Five strictly correlated electrons in a row of three Gaussian dots

On a continuous line, the density ρ is a sum of normalized peaks, with weights 3 for exp(−x²), 1 for exp(−0.5(x − 3)²) and 1 for exp(−(x − 7)²). Pairs at distance d repel with w = 1/(d + 1). V is the least mean repulsion of any plan, a joint distribution of the five positions with density ρ.

Bounds on the repulsion are rounded outwards (lower ones down, upper ones up), but the terms of a sum to the nearest. Gaps come from the printed numbers.

Let N(x) be the mean number to the left of x. For falling, convex w, Seidl's plan is optimal (Colombo, De Pascale and Di Marino): draw t uniformly from (0, 1), and put the electrons where N(x) = t, t + 1, t + 2, t + 3 and t + 4. It keeps the count in every interval as steady as whole numbers allow. Here the electrons' territories meet at x = −0.30, 0.30, 1.45 and 5.34.

To bound its energy, cut t into K equal slices. Since w is convex, a pair's mean repulsion in a slice is at least w at its mean distance (Jensen), and at most the chord of w there, drawn across all distances that the positions' ranges allow (w at the least, if they are unbounded). For K = 5, with the chords from unrounded positions:
t | ranges of the positions | mean positions | repulsion ≥ | ≤
0 to 0.2 | −∞ to −1.06, −0.30 to −0.18, 0.30 to 0.44, 1.45 to 2.17, 5.34 to 6.41 | −1.372, −0.242, 0.368, 1.806, 6.037 | 0.4695 + 0.3650 + 0.2393 + 0.1189 + 0.6211 + 0.3281 + 0.1374 + 0.4102 + 0.1499 + 0.1912 ≥ 3.030 | 3.282
0.2 to 0.4 | −1.06 to −0.79, −0.18 to −0.06, 0.44 to 0.59, 2.17 to 2.75, 6.41 to 6.82 | −0.912, −0.119, 0.511, 2.471, 6.624 | 0.5577 + 0.4127 + 0.2282 + 0.1172 + 0.6135 + 0.2786 + 0.1291 + 0.3378 + 0.1406 + 0.1941 ≥ 3.009 | 3.037
0.4 to 0.6 | −0.79 to −0.60, −0.06 to 0.06, 0.59 to 0.77, 2.75 to 3.25, 6.82 to 7.18 | −0.686, −0.001, 0.676, 3.000, 7.000 | 0.5935 + 0.4234 + 0.2134 + 0.1151 + 0.5963 + 0.2499 + 0.1250 + 0.3008 + 0.1365 + 0.2000 ≥ 2.953 | 2.974
0.6 to 0.8 | −0.60 to −0.44, 0.06 to 0.18, 0.77 to 1.02, 3.25 to 3.84, 7.18 to 7.60 | −0.516, 0.118, 0.888, 3.532, 7.376 | 0.6120 + 0.4160 + 0.1981 + 0.1125 + 0.5650 + 0.2266 + 0.1211 + 0.2744 + 0.1335 + 0.2064 ≥ 2.865 | 2.889
0.8 to 1 | −0.44 to −0.30, 0.18 to 0.30, 1.02 to 1.45, 3.84 to 5.34, 7.60 to ∞ | −0.37, 0.24, 1.21, 4.37, 7.99 | 0.6211 + 0.3876 + 0.1742 + 0.1068 + 0.5076 + 0.1949 + 0.1143 + 0.2404 + 0.1285 + 0.2165 ≥ 2.691 | 2.844

Averaging over the slices, with the last upper bound standing for V in gap/V:
K | V ≥ | V ≤ | gap/V | time
1 | 2.87 | 5.20 | 80% | 0.02 s
2 | 2.89 | 3.37 | 16% | 0.02 s
5 | 2.9096 | 3.0052 | 3.3% | 0.04 s
20 | 2.9134 | 2.9238 | 0.36% | 0.2 s
100 | 2.91390 | 2.91492 | 0.035% | 0.8 s
500 | 2.913944 | 2.914076 | 0.0045% | 4 s

The dual certificate is the Kantorovich potential u, whose slope at x is the leftward force from the other electrons when one is at x. With u(−∞) = 0, uncertified and from unrounded positions:
x | ρ | N(x) | the others | u′ | u
−1 | 0.62 | 0.236 | −0.2, 0.5, 2.3, 6.5 | 0.53 | 1.42
0 | 1.7 | 1.501 | −0.7, 0.7, 3.0, 7.0 | 0.08 | 1.88
1 | 0.68 | 2.787 | −0.5, 0.2, 3.8, 7.6 | −0.38 | 1.60
2 | 0.27 | 3.152 | −1.2, −0.2, 0.4, 6.3 | −0.27 | 1.28
3 | 0.40 | 3.500 | −0.7, 0.0, 0.7, 7.0 | −0.16 | 1.08
4 | 0.24 | 3.841 | −0.4, 0.2, 1.1, 7.7 | −0.10 | 0.95
5 | 0.064 | 3.980 | −0.3, 0.3, 1.4, 8.4 | −0.05 | 0.88
6 | 0.21 | 4.077 | −1.4, −0.3, 0.4, 1.7 | −0.09 | 0.79
7 | 0.56 | 4.500 | −0.7, 0.0, 0.7, 3.0 | −0.09 | 0.71
8 | 0.21 | 4.921 | −0.4, 0.3, 1.2, 4.4 | −0.09 | 0.62

Moving the peaks, with their shapes fixed (K = 200):
centres | V ≥ | V ≤
0, 1.5, 3.5 | 3.78349 | 3.78401
0, 2.25, 5.25 | 3.26385 | 3.26430
0, 4.5, 10.5 | 2.50777 | 2.50827
0, 6, 14 | 2.28782 | 2.28850